Three lower bounds compared for a hindered plane rotor

(a) A plane rotor has H = −d²/dθ² + V with V = cos 2θ − (1/2) cos 3θ, on 2π-periodic functions and in units of its rotational constant. E₀ is its lowest energy among states odd in θ. Bound E₀ by a solvable potential, by a factorization and by Temple's inequality.
(b) As in (a), with V = cos 2θ − cos 3θ.

Bounds are rounded outwards (lower ones down, upper ones up), and energy variances are rounded up. Gaps, percentages and ratios of misses come from the rounded numbers as printed.

(a) Writing ψ = f(θ) sin θ turns H into −∇² + V on f, where ∇²f = f″ + 2f′ cot θ, with weight sin²θ, and V gains the constant 1. With c = cos θ ∈ [−1, 1] and the constant 1 included, V = −2c³ + 2c² + 3c/2.

Without V, level n is n(n + 2). Since
  V + 1/4 = −2c³ + 2c² + 3c/2 + 1/4 = (c + 1/4)²(23/8 − 2c) + (1/8)(c + 3/4)² ≥ 0
min–max gives E₀ ≥ −1/4.

For real W(θ), integrating ‖f′ + Wf‖² by parts gives H = A†A + U, with A = d/dθ + W and U = V + div W − W², where div W = W′ + 2W cot θ. As A†A ≥ 0, E₀ ≥ inf U, and a number lies under U if the difference can be written with no negative term. With W = (bc² + ac) sin θ, U = b²c⁶ + 2abc⁵ + (a² − b²)c⁴ + (−2ab + 5b − 2)c³ + (−a² + 4a + 2)c² + (3/2 − 2b)c − a, and inf U is largest near a = −0.199 and b = 0.559. For W = (c²/2 − c/4) sin θ,
  div W = 5c³/2 − c² − c + 1/4 and W² = −c⁶/4 + c⁵/4 + 3c⁴/16 − c³/4 + c²/16
  U = c⁶/4 − c⁵/4 − 3c⁴/16 + 3c³/4 + 15c²/16 + c/2 + 1/4
  U − 1/12 = (3/8)(c + 2/3)² + c²(c + 3/4)²[(1/4)(c − 5/4)² + 7/32] + c²(3c/16 + 225/1024) ≥ 0
so E₀ ≥ 1/12 > 0.083.

Let E₁ be the next level in this sector. Without V, level n is n(n + 2). Since
  V + 1/4 = −2c³ + 2c² + 3c/2 + 1/4 = (c + 1/4)²(23/8 − 2c) + (1/8)(c + 3/4)² ≥ 0
min–max gives E₁ ≥ 3 − 1/4 = 11/4. If E₁ ≥ ρ, then (H − E₀)(H − ρ) ≥ 0, so a state of mean energy η < ρ and variance σ² gives Temple's bounds η − σ²/(ρ − η) ≤ E₀ ≤ η.

For f = 1 − c²/4, Hf = c⁵/2 − c⁴/2 − 19c³/8 + 3c/2 + 1/2. Averaging over the normalized measure, ⟨cⁿ⁺²⟩/⟨cⁿ⟩ = (n + 1)/(n + 4) and odd moments vanish, so ⟨c²⟩ = 1/4, ⟨c⁴⟩ = 1/8, ⟨c⁶⟩ = 5/64, ⟨c⁸⟩ = 7/128 and ⟨c¹⁰⟩ = 21/512. Then
  ‖f‖² = ⟨c⁴/16 − c²/2 + 1⟩ = 1/128 − 1/8 + 1 = 113/128
  (f, Hf) = ⟨−c⁷/8 + c⁶/8 + 35c⁵/32 − c⁴/2 − 11c³/4 − c²/8 + 3c/2 + 1/2⟩ = 5/512 − 1/16 − 1/32 + 1/2 = 213/512
  ‖Hf‖² = ⟨c¹⁰/4 − c⁹/2 − 17c⁸/8 + 19c⁷/8 + 457c⁶/64 − c⁵ − 61c⁴/8 − 19c³/8 + 9c²/4 + 3c/2 + 1/4⟩ = 21/2048 − 119/1024 + 2285/4096 − 61/64 + 9/16 + 1/4 = 1275/4096
so η = (213/512)/(113/128) = 213/452 and σ² = (1275/4096)/(113/128) − (213/452)² < 0.131. Thus E₀ ≥ 213/452 − 0.131/(11/4 − 213/452) > 0.413.

So 0.413 ≤ E₀ ≤ 0.472, a gap of 3.5% of the height above the bottom of the well (1.67). Numerically (uncertified) E₀ ≈ 0.4479. On the same scale the lower bounds −0.250, 0.083 and 0.413 miss it by 42%, 22% and 2.1%, and the upper by 1.4%. Here Temple's inequality comes 0.3649/0.0349 ≈ 10 times closer than the factorization.

(b) With c = cos θ ∈ [−1, 1] and the constant 1 included, V = −4c³ + 2c² + 3c.

Without V, level n is n(n + 2). Since
  V + 2/3 = −4c³ + 2c² + 3c + 2/3 = (c + 3/8)²(493/104 − 4c) + (27/104)(c + 1/72)² ≥ 0
min–max gives E₀ ≥ −2/3.

With W = ac² sin θ, U = a²c⁶ − a²c⁴ + (5a − 4)c³ + 2c² + (3 − 2a)c, and inf U is largest near a = 0.981. For W = c² sin θ,
  div W = 5c³ − 2c and W² = c⁴ − c⁶
  U = c⁶ − c⁴ + c³ + 2c² + c
  U + 49/256 = c⁶ − c⁴ + c³ + 2c² + c + 49/256 = (c + 3/4)²[(c + 1/4)²[(c − 1)² + 5/8] + (c/8 + 25/128)] + (25/256)(c + 1/2)² ≥ 0
so E₀ ≥ −49/256 > −0.192.

Without V, level n is n(n + 2). Since
  V + 2/3 = −4c³ + 2c² + 3c + 2/3 = (c + 3/8)²(493/104 − 4c) + (27/104)(c + 1/72)² ≥ 0
min–max gives E₁ ≥ 3 − 2/3 = 7/3.

For f = 1 − c²/4, Hf = c⁵ − c⁴/2 − 19c³/4 + 3c + 1/2. Averaging over the normalized measure, ⟨cⁿ⁺²⟩/⟨cⁿ⟩ = (n + 1)/(n + 4) and odd moments vanish, so ⟨c²⟩ = 1/4, ⟨c⁴⟩ = 1/8, ⟨c⁶⟩ = 5/64, ⟨c⁸⟩ = 7/128 and ⟨c¹⁰⟩ = 21/512. Then
  ‖f‖² = ⟨c⁴/16 − c²/2 + 1⟩ = 1/128 − 1/8 + 1 = 113/128
  (f, Hf) = ⟨−c⁷/4 + c⁶/8 + 35c⁵/16 − c⁴/2 − 11c³/2 − c²/8 + 3c + 1/2⟩ = 5/512 − 1/16 − 1/32 + 1/2 = 213/512
  ‖Hf‖² = ⟨c¹⁰ − c⁹ − 37c⁸/4 + 19c⁷/4 + 457c⁶/16 − 2c⁵ − 29c⁴ − 19c³/4 + 9c² + 3c + 1/4⟩ = 21/512 − 259/512 + 2285/1024 − 29/8 + 9/4 + 1/4 = 657/1024
so η = (213/512)/(113/128) = 213/452 and σ² = (657/1024)/(113/128) − (213/452)² < 0.505. Thus E₀ ≥ 213/452 − 0.505/(7/3 − 213/452) > 0.200.

So 0.200 ≤ E₀ ≤ 0.472, a gap of 13% of the height above the bottom of the well (2.02). Numerically (uncertified) E₀ ≈ 0.3809. On the same scale the lower bounds −0.667, −0.192 and 0.200 miss it by 52%, 28% and 9.0%, and the upper by 4.5%. Here Temple's inequality comes 0.5729/0.1809 ≈ 3.2 times closer than the factorization.